Is there a complete gap above band 2 of a base-centred orthorhombic lattice with space group Aea2?

An atom in the infinite continuum has H = −∇² + V with

V = −8 cos x cos y cos z − 6 cos x cos y sin z − 5 sin 2x sin y cos z.

The coordinates are the phases bᵢ·r of the conventional cell's reciprocal basis, so ∇² = ∂x² + 1.5∂y² + 2∂z², with energies in units of ħ²b₁²/2m. Reciprocal vectors G = (h, j, l) have integer entries with j + l even, and |G|² = h² + 1.5j² + 2l². Bound Δ = min E₃(k) − max E₂(k), over the whole Brillouin zone of the primitive cell.

Bounds are rounded outwards (lower ones down, upper ones up), and squared distances are rounded up. Percentages and bounds on Δ come from the printed numbers, unless marked “before rounding” or “by slope”.

Term by term V ≥ −(8×1 + 6×1 + 5×1) = −19, and subdividing the cell proves V ≥ v = −10.1. Treated as separate oscillators (uncertified), the wells give Δ ≈ 2.2.

well at (in units of π) | per primitive cell | V | curvatures κ | quanta √(2κ) | lowest level
(0, 0, 0.20) | 2 | −10.0 | 2.39, 20.0, 22.6 | 2.19, 6.32, 6.72 | −2.4

Symmetry and time reversal leave 1/8 of the zone, a polyhedron with corners Γ = (0, 0, 0), (1/2, 0, 0), (0, 1, 0), (0, 1, 1/8), (0, 0, 7/8), (1/2, 1, 0), (1/2, 1, 1/8) and (1/2, 0, 7/8), where |k|² ≤ 57/32. Plane waves up to a cutoff give upper bounds. On the rest H(k) ≥ d(G) = (|G| − |k|max)² − 10.1. If every d exceeds −0.4, subtracting Σ V|G⟩⟨G|V/(d + 0.4) over them (Schur) gives a lower matrix, whose levels below −0.4 are lower bounds at every k. Where a coarse search puts the edges, the two matrices give:

G² up to | waves | least d | E₂ at (0, 1, 0) | E₃ at Γ
8 | 33 | (√9 − 1.33)² − 10.1 ≈ −7.3 | ≤ −2.01, no lower bound | ≤ −0.29, no lower bound
14 | 59 | (√15 − 1.33)² − 10.1 ≈ −3.6 | ≤ −2.39, no lower bound | ≤ −0.66, no lower bound
24.5 | 159 | (√25 − 1.33)² − 10.1 ≈ 3.4 | [−2.98, −2.87] | [−0.834, −0.796]
36 | 273 | (√38 − 1.33)² − 10.1 ≈ 13.3 | [−2.9043, −2.8982] | [−0.8071, −0.8054]
51.5 | 439 | (√52.5 − 1.33)² − 10.1 ≈ 24.9 | [−2.90123, −2.90099] | [−0.80614, −0.80607]

With 439 waves, the symmetry points and corners (not all listed) show that Δ ≤ −0.8 + 2.91 = 2.11:

k | levels for V = 0 | lower bands, roughly | E₂ | E₃
Γ | 0, 1 (×2) | −3.1 | [−3.01, −3.00] | [−0.81, −0.80]
(1/2, 0, 0) | 1/4 (×2), 9/4 (×2) | −3.1 | [−3.08, −3.07] | [−0.55, −0.54]
(0, 1/2, 1/2) | 7/8 (×2), 15/8 (×4) | −3.0 | [−3.00, −2.99] | [−0.54, −0.53]
(1/2, 1/2, 1/2) | 9/8 (×4) | −3.0 | [−3.00, −2.99] | [−0.56, −0.55]
(0, 1, 0) | 3/2 (×2), 2 (×2) | −2.9 | [−2.91, −2.90] | [−0.62, −0.61]

In between, use that H(k) − |k|² is affine in k. Cut the domain into six cells and freeze the two lowest states of each centre. Their top Ritz value is at least E₂ and convex in k, so the corners prove E₂ ≤ −1.92:

corners | top Ritz value there
Γ, (0, 1, 0), (0, 1, 1/8), (1/2, 1, 1/8) | −2.14, −2.76, −2.77, −2.64
Γ, (0, 1, 0), (1/2, 1, 0), (1/2, 1, 1/8) | −2.11, −2.71, −2.72, −2.70
Γ, (0, 1, 1/8), (0, 0, 7/8), (1/2, 0, 7/8) | −2.44, −1.93, −2.48, −2.34
Γ, (0, 1, 1/8), (1/2, 1, 1/8), (1/2, 0, 7/8) | −2.40, −2.41, −2.41, −1.92
Γ, (1/2, 0, 0), (1/2, 1, 0), (1/2, 1, 1/8) | −2.53, −2.71, −2.46, −2.44
Γ, (1/2, 0, 0), (1/2, 1, 1/8), (1/2, 0, 7/8) | −2.65, −2.85, −2.05, −2.08

For E₃, cut the domain afresh, and in each cell add to the lower matrix a large multiple of the projector on the centre's two lowest states. That has rank two, so the least eigenvalue μ is still at most E₃. For any point c, μ − |k − c|² is concave in k, so its least value at the corners bounds the whole cell. With rounded entries this gives E₃ ≥ −1.63:

corners | μ there | c | squared distance to c | least difference
Γ, (0, 1, 0), (0, 1, 1/8), (1/2, 1, 1/8) | −0.98, −0.71, −0.70, −0.77 | (0.22, 0.44, 0.06) | 0.35, 0.53, 0.53, 0.56 | −1.33
Γ, (0, 1, 0), (1/2, 1, 0), (1/2, 1, 1/8) | −1.05, −0.74, −0.70, −0.70 | (0.2, 0.4, 0.05) | 0.29, 0.59, 0.64, 0.65 | −1.35
Γ, (0, 1, 1/8), (0, 0, 7/8), (1/2, 0, 7/8) | −0.84, −1.02, −0.68, −0.76 | (0.21, 0.5, 0.43) | 0.79, 0.61, 0.82, 0.86 | −1.63
Γ, (0, 1, 1/8), (1/2, 1, 1/8), (1/2, 0, 7/8) | −0.95, −0.91, −0.88, −0.85 | (0.22, 0.43, 0.42) | 0.68, 0.71, 0.74, 0.77 | −1.63
Γ, (1/2, 0, 0), (1/2, 1, 0), (1/2, 1, 1/8) | −1.01, −0.69, −0.83, −0.83 | (0.22, 0.45, 0.06) | 0.36, 0.39, 0.54, 0.55 | −1.38
Γ, (1/2, 0, 0), (1/2, 1, 1/8), (1/2, 0, 7/8) | −0.96, −0.61, −1.01, −0.64 | (0.37, 0.44, 0.31) | 0.62, 0.50, 0.56, 0.95 | −1.59

Conversely, E₂ ≥ −2.90123 at (0, 1, 0) and E₃ ≤ −0.80607 at Γ, so Δ ≤ 2.09516. The slack is the distance to that, as a share of its size. Now bisect the worst cell repeatedly, each half keeping its parent's bound if that is better. Here the corner values and distances aren't rounded. For comparison, the last column uses only that √(E + 10.1) has slope at most 1 in k, with at least as many cells.

cells | max E₂ ≤ | min E₃ ≥ | Δ ≥ | slack | time | Δ ≥, by slope
6 + 6 | −1.92 | −1.62 | 0.30 | 86% | 2.7 s | −9.93
8 + 8 | −2.05 | −1.58 | 0.47 | 78% | 4.0 s | −8.66
40 + 40 | −2.63 | −1.00 | 1.63 | 22% | 29 s | −3.82
200 + 200 | −2.847 | −0.807 | 2.040 | 2.6% | 160 s | −1.37
800 + 200 | −2.8977 | −0.8066 | 2.0911 | 0.19% | 230 s | 0.14

So 2.0911 ≤ Δ ≤ 2.09516, and the gap is complete. Before rounding, the cutoff's uncertainty in the two levels behind the upper bound makes up 7.4% of this interval. The cells that could still hold the edges are too spread out to locate them. The oscillator estimate is about 1.1 times the gap.

The same proof at other depths gives:

V scaled by | max E₂ | min E₃ | Δ
0.25 | [1.21, 1.23] | [0.90, 0.91] | [−0.33, −0.30]
0.5 | [−0.01, 0.03] | [0.59, 0.60] | [0.56, 0.61]
0.75 | [−1.39, −1.35] | [0.03, 0.04] | [1.38, 1.43]
1 | [−2.90123, −2.8977] | [−0.8066, −0.80607] | [2.0911, 2.09516]

The gap opens between 0.25 and 0.5 times this depth.